TE gap above band 1 of a hexagonal photonic crystal of round holes, with plane group p6mm

Light in the plane of an infinite crystal obeys −∇·(∇H/ε) = (2πν)² H, for the field perpendicular to the plane, where ν is 1 over the vacuum wavelength. The cell is spanned by two unit vectors 120° apart. With centres in fractional coordinates, ε = 1 in a disc of radius 0.45 centred at (0, 0); and ε = 9 elsewhere. Bound max ν₁(k) and min ν₂(k) over the Brillouin zone.

Bounds, including that on |k|, are rounded outwards (lower ones down, upper ones up). So are the percentages that bound gap/midgap, which come from the printed bounds on ν.

Wave vectors are listed in the reciprocal basis, so exp(2πi G·r) is periodic for integers G = (h, j), and |G|² = (4/3)[h² + hj + j²]. The discs fill f = π×0.45²/(√3/2) ≈ 0.7346 of the cell. So 1/ε has mean 0.7641 and Fourier coefficients (8/9) × f F S, where F = 2J₁(x)/x at x = 2π|G| × radius, and S is the mean of exp(−2πi G·r) over the centres. These are the first few, with each entry calculated from unrounded values:

G | G² | x | F | S | coefficient
(1, 0) | 4/3 | 3.26 | 0.144 | 1 | 0.0940
(1, 1) | 4 | 5.65 | −0.116 | 1 | −0.0760
(2, 0) | 16/3 | 6.53 | −0.045 | 1 | −0.0291
(2, 1) | 28/3 | 8.64 | 0.063 | 1 | 0.0411
(3, 0) | 12 | 9.79 | 0.019 | 1 | 0.0126
(2, 2) | 16 | 11.31 | −0.038 | 1 | −0.0248
(3, 1) | 52/3 | 11.77 | −0.040 | 1 | −0.0258

Write [g] for a function's matrix in the kept plane waves. Ritz's method, with [1/ε], gives upper bounds. By Cauchy–Schwarz, multiplication by a positive g is at least the operator that is [1/g]⁻¹ on those waves and 0 on the rest. Apply that to g = 1/ε − 1/c, with a constant c > 9. The omitted waves then decouple and see ε = c. So replacing [1/ε] by 1/c + [1/g]⁻¹ gives lower bounds, so long as each omitted wave has |k + G|² ≥ cν².

For example, at k = (1/2, 0) keep the two waves with |k + G|² = 1/3, the next having 1. The better standing wave puts 0.7346 − 0.1058 of its squared gradient in the discs, so its Ritz value is ν² ≈ (1/3)×(0.6288/1 + 0.3712/9), and ν₁ ≤ 0.473. For ν = 0.247, c ≈ 16.39, and the replacement's smaller eigenvalue is 1/c + 1/(0.6288×1.0650 + 0.3712×19.961) ≈ 0.1848, at least ν²/|k|² ≈ 0.1830. So ν₁ ≥ 0.247 there.

Symmetry and time reversal leave 1/12 of the zone, a triangle with corners Γ = (0, 0), M = (1/2, 0) and K = (1/3, 1/3). There |k| ≤ 0.6667, so c = (least omitted |G| − 0.6667)²/0.77², rounded down, serves up to ν = 0.77. The usual inverse rule, [ε]⁻¹, is the limit c → ∞, which has no such guarantee. Where a coarse search puts the edges:

waves | next G² | c | ν₁ at K | ν₂ at M | ν₂ by the inverse rule | time
19 | 28/3 | 9.62 | [0.278, 0.492] | [0.414, 0.531] | 0.490 | 6 ms
61 | 76/3 | 32.1 | [0.330, 0.425] | [0.493, 0.525] | 0.498 | 10 ms
199 | 76 | 109 | [0.335, 0.363] | [0.500, 0.517] | 0.501 | 54 ms
595 | 676/3 | 347 | [0.336, 0.353] | [0.5031, 0.5121] | 0.503 | 0.7 s

With 595 waves, the symmetry points and corners have:

k | vacuum ν² | ν₁ | ν₂
Γ | 0, 4/3 (×6) | [0.000, 0.001] | [0.722, 0.759]
M | 1/3 (×2) | [0.307, 0.321] | [0.503, 0.513]
K | 4/9 (×3) | [0.336, 0.353] | [0.543, 0.555]

The quadratic form is convex in k. So on a triangle, the top Ritz value in the centre's lowest state is greatest at a corner, and bounds ν₁ from above. Five triangles give ν₁ ≤ 0.404:

corners | its ν there
Γ, (1/4, 0), (1/6, 1/6) | 0.116, 0.204, 0.239
(1/6, 1/6), (1/3, 1/12), (1/4, 1/4) | 0.235, 0.291, 0.325
(1/4, 0), M, (1/6, 1/6) | 0.211, 0.387, 0.243
(1/4, 1/4), (1/3, 1/12), K | 0.319, 0.312, 0.397
(1/3, 1/12), M, K | 0.313, 0.345, 0.404

For ν₂, take the lower-bound form, replace it by its tangent in k at the centre, and add a large penalty, of rank one, on its own lowest state there. The least eigenvalue is then at most ν₂², and concave in k, so it's least at a corner. Five triangles give ν₂ ≥ 0.465:

corners | its ν there
Γ, (1/4, 0), (1/6, 1/6) | 0.717, 0.609, 0.595
(1/6, 1/6), M, K | 0.569, 0.465, 0.485
(1/4, 0), (1/3, 1/12), (1/6, 1/6) | 0.611, 0.534, 0.606
(1/4, 0), (3/8, 0), (1/3, 1/12) | 0.608, 0.538, 0.539
(3/8, 0), M, (1/3, 1/12) | 0.537, 0.481, 0.538

Now bisect the worst cell repeatedly, each half keeping its parent's bound if that is better.

triangles | max ν₁ ≤ | min ν₂ ≥ | gap/midgap ≥ | time
1 + 1 | 0.460 | 0.410 | not proved | 0.4 s
5 + 5 | 0.404 | 0.465 | 14.0% | 2.0 s
20 + 20 | 0.353 | 0.502 | 34.8% | 9.0 s
80 + 80 | 0.353 | 0.503 | 35.0% | 39 s

So 0.353 < ν < 0.503 has no TE mode. Conversely ν₁ ≥ 0.336 at K and ν₂ ≤ 0.5121 at M, which encloses both edges and limits the ratio to 41.6%. Before rounding, the cutoff's uncertainty in those two levels makes up nearly all of the enclosures' combined width. Those two Ritz states hold 77% and 12% of their electric energy where ε = 9.

With 301 waves and other sizes:

radius | max ν₁ | min ν₂
0.39 | [0.273, 0.282] | [0.415, 0.432]
0.43 | [0.308, 0.324] | [0.474, 0.491]
0.47 | [0.378, 0.424] | [0.523, 0.534]

Raising ε anywhere lowers every frequency, so 0.424 < ν < 0.474 stays free of TE modes even if each radius errs independently by up to 0.02.